Temple's bound for an electron and 13 charges in a centred cuboctahedron

Centre 1 (charge 3) is at the origin; centres 2–13 (charge −0.5) are 2 from the origin along the permutations of (±1,±1,0). They are held fixed. An electron in ℝ³, at distances r₁, …, r₁₃ from them, has H = −½Δ − 3/r₁ + 0.5/r₂ + … + 0.5/r₁₃ in atomic units. We enclose its ground energy E from a trial function's mean ⟨H⟩ and variance σ².

Bounds are rounded outwards (lower ones down, upper ones up), and gaps come from the printed numbers. Each basis's ⟨H⟩ and Eckart's numerator are rounded up, and ρ and Eckart's denominator down.

The point group Oh makes the sites within {2–13} equivalent. The distances, which the sums use unrounded, are
site | to 1 | to 2–13 | others' charge/distance, summed | ⟨H⟩ in its 1s orbital
1 | – | 2 (×12) | −3.00 | −1.50
2 | 2 | 2 (×4), 2.83 (×2), 3.46 (×4), 4 | −0.556 | –

The ground state has no node, so the group leaves it unchanged, and all trial functions below are invariant too. If ρ is at most the next level of that symmetry, then ⟨(H−E)(H−ρ)⟩ ≥ 0, so E ≥ ⟨H⟩ − σ²/(ρ − ⟨H⟩) once ⟨H⟩ < ρ. Birman–Schwinger with N Sturmian shells on each of the 13 sites and a bounded tail certifies these floors under the first three such levels:
N | lowest | second | third | time
2 | −4.44 | −0.506 | −0.501 | 10 ms
4 | −3.32 | −0.182 | −0.181 | 10 ms
6 | −2.58 | −0.0924 | −0.0919 | 30 ms
8 | −2.21 | −0.0559 | −0.0556 | 40 ms
12 | −1.86 | −0.0268 | −0.0267 | 0.3 s
18 | −1.667 | −0.01253 | −0.01247 | 4.4 s
So take ρ = −0.0126.

As a first trial function u, add up
6e^(−1.5r₁²) + 10e^(−10r₁²).
With T = −½Δ and V = T − H, normalized u has ⟨T⟩ = 3.99, ⟨V⟩ = 5.35, ‖Tu‖² = 50.0, 2⟨Tu,Vu⟩ = 111.9 and ⟨V²⟩ = 86.0. So ⟨H⟩ is in [−1.36, −1.35] and σ² = ‖Hu‖² − ⟨H⟩² ≈ 50.0 − 111.9 + 86.0 − 1.8, from unrounded integrals, is at most 22.3, which gives E ≥ −1.36 − 22.3/1.3374 ≥ −18.1.

Now give each site Gaussians with exponents 0.08×2.5ʲ, j = 0–31 for s, 1–10 for p, 1–6 for d and 2–4 for f, and keep their combinations of that symmetry; the interval integrals take 24 s. Temple uses the Ritz vector, and Lehmann's bound is Temple's maximized over the basis, which grows in j or in angular momentum, whichever gives the smaller σ². The split is the percentage of σ² within 0.06 of a site, from 0.06 to 0.6, and beyond 0.6 (uncertified).
basis | size | ⟨H⟩ | σ² ≤ | split | Temple | Lehmann | its gap/(−E)
s, j≤3 | 8 | −0.5584 | 13.8 | 36/55/9 | −25.843 | −23.453 | 1526%
sp, j≤3 | 11 | −0.6147 | 14.8 | 37/53/10 | −25.196 | −22.365 | 1450%
spd, j≤3 | 17 | −0.7198 | 16.4 | 39/52/9 | −23.910 | −20.480 | 1317%
spdf, j≤3 | 21 | −0.8060 | 17.6 | 41/50/9 | −22.990 | −19.182 | 1225%
spdf, j≤6 | 38 | −1.453 | 19.9 | 86/14/<1 | −15.27 | −10.99 | 636%
spdf, j≤10 | 50 | −1.499 | 4.72 | 99/1/<1 | −4.68 | −4.15 | 177%
spdf, j≤15 | 60 | −1.500 | 0.505 | 100/<1/<1 | −1.84 | −1.83 | 22%
spdf, j≤20 | 70 | −1.5001 | 0.0516 | 100/<1/<1 | −1.535 | −1.535 | 2.3%
spdf, j≤25 | 80 | −1.50018 | 0.00537 | 97/1/2 | −1.5038 | −1.5038 | 0.24%
spdf, j≤31 | 92 | −1.500187 | 0.000491 | 70/10/20 | −1.50052 | −1.50052 | 0.022%
In the last row Temple's bound is 0.000491/1.49 ≈ 0.00033 under ⟨H⟩, and beats the Sturmian floor −1.667.

Raising the top exponent from 7.1×10⁸ to 1.7×10¹¹ divides σ² by 11 and lifts Temple's bound by 0.0033, while the unrounded ⟨H⟩ moves by less than 10⁻⁹. A missing cusp costs variance in proportion to (charge × ψ)² at the site. The best ψ has |ψ| = 2.9 at {1} and |ψ| = 0.0061 at {2–13}, which, counting every site, predicts shares of 100% and <1%; within 0.06 of the sites, the row spdf, j≤15 has 100% and <1%.

Leaving out some of the 92 functions moves the two unrounded bounds as follows:
left out | ⟨H⟩ rises by | Lehmann falls by
j>10 | 0.00024 | 2.6
exponents up to 0.2 | 3.9×10⁻⁷ | 4.1×10⁻⁶
p | 3.2×10⁻⁶ | 3.2×10⁻⁵
d | 4.6×10⁻⁶ | 4.2×10⁻⁵
f | 4.7×10⁻⁶ | 4.2×10⁻⁵
those on {1} | 1.1 | 29
those on {2–13} | 4.9×10⁻⁵ | 0.00044

With ρ = −0.506 from N = 2, Temple's last gap would be 0.00049 in place of 0.00033. Lehmann's method can't use the third floor, −0.0125, as the second Ritz value, 0.5308, isn't clearly under it. By Eckart's inequality, at most (⟨H⟩ − E)/(ρ − E) ≤ 0.00034/1.48 ≤ 0.00023 of the last Ritz vector's squared norm lies outside the true state. Altogether −1.50052 ≤ E ≤ −1.500187.